Randomly frozen atoms in a harmonic Shastry–Sutherland lattice: the zero-point energy

Atoms of mass 1 on the infinite Shastry–Sutherland lattice (a square lattice with orthogonal diagonals in every second square) have one displacement x each. A site has 4 square bonds and 1 diagonal bond. A bond costs ½K(x_i − x_j)², with K = 1 (square) and 1 (diagonal). Independently, with probability 3/4, each atom is frozen in place.
Bound the quantum ground-state energy per atom, e, with ħ = 1.

Bounds and ranges, including those in percent, are rounded outwards (lower ends down, upper ends up). Gaps and other percentages come from the printed bounds.

Let ξ = 1 or 0 be the factor on an atom's inverse mass, so that ξ_k = ⟨ξᵏ⟩ = 1/4 for every k ≥ 1. With D the force-constant matrix in mass-weighted coordinates, e = ½ tr √D per atom. This is 1.076760 to 1.076784 if every ξ = 1, and 0 if every ξ = 0. It is jointly concave in the ξ's and, as a trace norm, jointly convex in their square roots. By Jensen's inequality, the uniform crystal with ξ = 1/4 gives e ≤ 0.539, and that with ξ = 1/16 = ⟨√ξ⟩² gives e ≥ 0.269. The latter is also the energy of two pure domains, up to rounding.

At most μ₀ = 1/4 mode per atom can have ω > 0. The moments μ_k = tr Dᵏ per atom are sums over closed walks on the atoms. Staying has the weight 5/m, and stepping along a bond −K/m. Using one atom j times brings a factor ξ_j:
μ₁ = 5ξ₁ = 5/4
μ₂ = 25ξ₂ + 5ξ₁² = 105/16
μ₃ = 125ξ₃ + 75ξ₁ξ₂ − 6ξ₁³ = 1147/32
μ₄ = 625ξ₄ + 500ξ₁ξ₃ + 255ξ₂² − 80ξ₁²ξ₂ + 8ξ₁⁴ = 6471/32
μ₅ = 3125ξ₅ + 3125ξ₁ξ₄ + 3250ξ₂ξ₃ − 250ξ₁²ξ₃ − 280ξ₁ξ₂² + 110ξ₁³ξ₂ − 20ξ₁⁵ = 299985/256

Now 2e sums ω over the modes, and μ_k sums ω²ᵏ. By Hölder's inequality, e ≤ ½√(μ₀μ₁) ≤ 0.2796 and e ≥ ½√(μ₁³/μ₂) ≥ 0.2727. Polynomials that are nonnegative for ω ≥ 0 and have no odd power beyond ω, summed over the modes, do better:
(ω − 2)²(ω − 3)²(ω² + 10ω + 31) = ω⁶ − 32ω⁴ + 583ω² − 1500ω + 1116 ≥ 0, so 3000e ≤ 1116μ₀ + 583μ₁ − 32μ₂ + μ₃, or e ≤ 0.2779.
ω(ω − 2)²(ω − 3)²(31ω³ + 310ω² + 1111ω + 1500) = 31ω⁸ − 842ω⁶ + 8623ω⁴ − 50004ω² + 54000ω ≥ 0, so 108000e ≥ 50004μ₁ − 8623μ₂ + 842μ₃ − 31μ₄, or e ≥ 0.2761.

Such polynomials with n double roots need the moments up to μ_2n, and the best roots are Gauss nodes. The moments are exact, from an expansion in the fluctuations of ξ with the listed number of terms.
n | μ_2n/μ_(2n−1) | terms | e ≥ | e ≤ | gap/upper bound | seconds from n − 1 to n
2 | 5.64 | 271 | 0.27733 | 0.27768 | 0.13% | 0.002
3 | 5.93 | 1771 | 0.277599 | 0.277627 | 0.010% | 0.005
4 | 6.14 | 10591 | 0.277620 | 0.277624 | 0.0014% | 0.02
In all, 0.277620 ≤ e ≤ 0.277624.

The random mixture lies 3.129% to 3.134% above two pure domains. At other probabilities, with n = 6:
probability | μ₁ | μ₂ | e ≥ | e ≤ | excess over domains
0.1 | 4.5 | 26.55 | 0.97483 | 0.97516 | 0.59% to 0.63%
0.25 | 3.75 | 21.5625 | 0.818427 | 0.818480 | 1.342% to 1.351%
0.5 | 2.5 | 13.75 | 0.550895 | 0.550899 | 2.322% to 2.326%
0.9 | 0.5 | 2.55 | 0.111513 | 0.111514 | 3.561% to 3.565%